Metropolis dynamics of an Ising chain with second-neighbour coupling

Each site of an infinite chain has a spin + or −. A configuration's weight has a factor 1/2 for each pair of equal neighbours, 2/3 for each equal pair at distance 2 and 4 for each + spin. Each site flips at the rate min(1, new weight/old weight). Bound the generator's gap Δ in equilibrium.

All bounds are rounded outwards (lower ones down, upper ones up), and the certificate's g − Σa is rounded down. The percentage width comes from the printed bounds, as does the percentage after “at least”, which is rounded down.

Minus the generator is H = Σhᵢ, where hᵢ flips site i (the dot), and is a projector times the sum g of its two rates:
context | + → − | − → + | g
++·++ | 1 | 4/9 | 13/9
++·+− −+·++ | 1 | 1 | 2
++·−+ +−·++ | 9/16 | 1 | 25/16
++·−− +−·+− −+·−+ −−·++ | 1/4 | 1 | 5/4
+−·−+ | 9/64 | 1 | 73/64
+−·−− −−·−+ | 1/16 | 1 | 17/16
−+·+− | 4/9 | 1 | 13/9
−+·−− −−·+− | 1/9 | 1 | 10/9
−−·−− | 1/36 | 1 | 37/36

Path coupling gives Δ ≥ κ if a one-site difference between two copies always heals faster, by κ, than it spreads. It spreads to a neighbour at the difference of that neighbour's two flip rates. The worst contexts, one for each net rate:
context | healing rate | spreading rates at offsets −2,−1,1,2 | net
+−++·++−− | 13/9 | 5/16, 3/4, 3/4, 5/36 | −73/144
++−+·+−++ | 13/9 | 5/9, 27/64, 27/64, 5/9 | −49/96
−+++·+++− | 13/9 | 5/9, 7/16, 7/16, 5/9 | −13/24
+++−·+++− | 25/16 | 5/16, 5/9, 3/4, 5/9 | −11/18
+−++·++−+ | 13/9 | 5/16, 3/4, 3/4, 5/16 | −49/72
So it fails.

On 2 free sites (in parentheses) between fixed ones, the slowest blocks of H are
++(++,+−,−+,−−)++: [[288,−144,−144,0], [−64,145,0,−81], [−64,0,145,−81], [0,−144,−144,288]]/144, eigenvalues 0, 145/144, 2, 433/144
++(++,+−,−+,−−)+− (and 1 more with this spectrum): [[288,−144,−144,0], [−144,225,0,−81], [−64,0,100,−36], [0,−144,−144,288]]/144, characteristic polynomial x(x − 2)(576x² − 2452x + 1925), eigenvalues 0, 1.04, 2, 3.22
+−(++,+−,−+,−−)−+: [[8,−4,−4,0], [−16,17,0,−1], [−16,0,17,−1], [0,−16,−16,32]]/16, characteristic polynomial x(16x − 17)(32x² − 114x + 97), eigenvalues 0, 17/16, (57 − √145)/32, (57 + √145)/32
+−(++,+−,−+,−−)−− (and 1 more with this spectrum): [[52,−16,−36,0], [−144,153,0,−9], [−144,0,148,−4], [0,−144,−144,288]]/144, eigenvalues 0, 1.04, 1.31, 2.10
−−(++,+−,−+,−−)−−: [[8,−4,−4,0], [−36,37,0,−1], [−36,0,37,−1], [0,−36,−36,72]]/36, characteristic polynomial x(36x − 37)(324x² − 1053x + 794), eigenvalues 0, 37/36, (117 − √985)/72, (117 + √985)/72

On 3 free sites, the slowest blocks of H are
++(+++,++−,+−+,+−−,−++,−+−,−−+,−−−)+− (and 1 more with this spectrum): [[1728,−576,−576,0,−576,0,0,0], [−576,1476,0,−324,0,−576,0,0], [−256,0,724,−144,0,0,−324,0], [0,−576,−576,1296,0,0,0,−144], [−256,0,0,0,836,−256,−324,0], [0,−576,0,0,−576,1233,0,−81], [0,0,−576,0,−576,0,1216,−64], [0,0,0,−576,0,−576,−576,1728]]/576, eigenvalues 0, 0.993, 1.27, 2.23, 2.52, …
−+(+++,++−,+−+,+−−,−++,−+−,−−+,−−−)+−: [[1728,−576,−576,0,−576,0,0,0], [−576,1156,0,−324,0,−256,0,0], [−256,0,544,−144,0,0,−144,0], [0,−576,−576,1216,0,0,0,−64], [−576,0,0,0,1156,−256,−324,0], [0,−576,0,0,−576,1233,0,−81], [0,0,−576,0,−576,0,1216,−64], [0,0,0,−576,0,−576,−576,1728]]/576, eigenvalues 0, 0.980, 1.31, 2.17, 2.37, …

A short certificate, checked exactly, is M = 0.5{h₁,h₂} + 0.5{h₂,h₃} + {h₁,h₃} + ΣᵢΣ_P aᵢ(P) g(P) Pᵢ ≥ 0, where h = Σg(P) P, with one projector P for each context:
context | g | a₁, a₂, a₃ | g − Σa
++·++ | 13/9 | 0.25, 0.19, 0.24 | 0.764
++·+−, −+·++ | 2 | 0.5, 0.25, 0.49 | 0.76
++·−+ | 25/16 | 0.29, 0.25, 0.26 | 0.7625
++·−− | 5/4 | −0.05, 0.4, 0.14 | 0.76
+−·++ | 25/16 | 0.25, 0.25, 0.3 | 0.7625
+−·+− | 5/4 | 0.15, 0.25, 0.09 | 0.76
+−·−+ | 73/64 | 0.2, −0.2, 0.38 | 0.760625
+−·−− | 17/16 | 0.8, −0.5, 0 | 0.7625
−+·+− | 13/9 | 0.25, 0.2, 0.23 | 0.764
−+·−+ | 5/4 | 0.1, 0.25, 0.14 | 0.76
−+·−− | 10/9 | 0.1, 0, 0.25 | 0.761
−−·++ | 5/4 | 0.1, 0.4, −0.01 | 0.76
−−·+− | 10/9 | 0.3, −0.05, 0.1 | 0.761
−−·−+ | 17/16 | 0, −0.4, 0.7 | 0.7625
−−·−− | 37/36 | 0.1, 0.1, 0.06 | 0.767
The anticommutators have total weight 1 at each distance up to 2, as in H², and farther terms commute and have products ≥ 0. So the translates of M add up to at most H² − 0.76H, and Δ ≥ 0.76.

The transfer matrix on ++, +−, −+, −− is [[8,6,0,0], [0,0,16,3], [12,4,0,0], [0,0,24,2]]/6. From 81x⁴ − 135x³ − 108x² − 300x − 100 = 0 its top eigenvalue is 2.719, with left vector (1, 0.5376, 0.6930, 0.1127) and right (1, 1.386, 1.075, 1.803). Unrounded, these give P(+++) = 0.1821, P(++−) = 0.1892, P(+−+) = 0.2105, P(+−−) = 0.0662, P(−++) = 0.1892, P(−+−) = 0.0874, P(−−+) = 0.0662, P(−−−) = 0.0092.

Upper bounds. A test function Σₓe^(ikx)uₓ gives Δ ≤ f/S, its Dirichlet form over its variance, per site. Below, [w] is 1 where the string w occurs and 0 elsewhere. For u = spin at k = 2π/3, f sums probability × rate × |change|² over one direction of each move that contributes: +(−→+)− 0.06617 × 1 × 4; ++(−→+)++ 0.09848 × 4/9 × 4; ++(−→+)+− 0.04550 × 1 × 4; −+(−→+)+ 0.06651 × 1 × 4; −(−→+) 0.07541 × 1 × 4. S is the Fourier sum of the covariances at all distances, and both come from unrounded values. The best few distinct bounds from each length of string, with k the best multiple of π/2 or π/3 for each u:
u | mean | covariance at distance 0, 1, … | k | S | f | Δ ≤
spin | 0.296 | 0.912, −0.194, −0.109 | 2π/3 | 1.352 | 1.189 | 0.880
[++] | 0.371 | 0.233, 0.0442, −0.0486 | 2π/3 | 0.2399 | 0.2881 | 1.21
[+−] | 0.277 | 0.200, −0.0765, −0.0100 | 2π/3 | 0.323 | 0.364 | 1.13
[++−] | 0.189 | 0.153, −0.0358, −0.0358 | 2π/3 | 0.255 | 0.379 | 1.49
[+−+] | 0.210 | 0.166, −0.0443, 0.00630 | 2π/3 | 0.235 | 0.281 | 1.20
[−++−] | 0.0964 | 0.0871, −0.00930, −0.00930, 0.0163 | 2π/3 | 0.145 | 0.202 | 1.40
Optimizing u on 3, 4, 5, 7, 9 sites (4, 8, 16, 64, 256 parameters, 0.5 s) gives Δ ≤ 0.8710, 0.8686, 0.8648, 0.8645, 0.8645 at k = 31π/48.

Lower bounds. Let εₘ be the least nonzero level of m consecutive terms with the worst fixed boundary. Terms more than 2 apart commute, so their products are ≥ 0, and ‖h‖ ≤ 2. Squaring the block and adding its translates, as Knabe did, then gives Δ ≥ (mεₘ − 2² × 2)/(m − 2), which no length below makes positive. More flexibly, a semidefinite program makes Σᵢⱼhᵢhⱼ/(m − |i − j|) − γΣhᵢ/m + Y⊗1 − 1⊗Y ≥ 0 on the block, where Y acts on the excited states of m − 1 terms, within each class of strings that they connect. Over all translates Y cancels and only distant products are missing, so H² ≥ γH and Δ ≥ γ.
m | largest matrix | εₘ ≥ | that boundary | unknowns in Y | γ | seconds
3 | 8 | 0.9803 | −+…+− | 96 | 0.826 | 0.05
4 | 16 | 0.9757 | ++…−− | 448 | 0.851 | 0.1
5 | 32 | 0.9187 | ++…++ | 1920 | 0.8619 | 2
6 | 64 | 0.9238 | ++…++ | – | not run | 0.06
7 | 128 | 0.9173 | ++…−− | – | not run | 0.2
8 | 256 | 0.8956 | ++…++ | – | not run | 0.8

What mattered at m = 5. Each version of that inequality is limited by a worst block state (uncertified), whose products at distance 0, 1, … add up to about the best γ, in units of its energy. With Y = 0 it has 16, 34, <1, 34, 16% of its energy on successive terms, whereas Y forces equal shares.
version | % of its energy in the leading contexts | products by distance | γ
Y = 0 | ++·++: 28, ++·−+: 19, +−·++: 19, ++·+−: 9, the rest: 25 | 1.560, −0.579, −0.296, 0.008, 0.0002 | 0.693
no products beyond distance 2 | ++·++: 18.8, ++·−+: 13.6, +−·++: 13.6, ++·+−: 10.9, the rest: 43.1 | 1.545, −0.380, −0.325 | 0.839
full | ++·++: 18, ++·−+: 13, +−·++: 13, ++·+−: 13, the rest: 43 | 1.571, −0.395, −0.325, 0.007, 0.004 | 0.8619

So 0.8619 ≤ Δ ≤ 0.8645, a width of 0.30% of the upper bound. The level ε₈ exceeds Δ by at least 3.5%.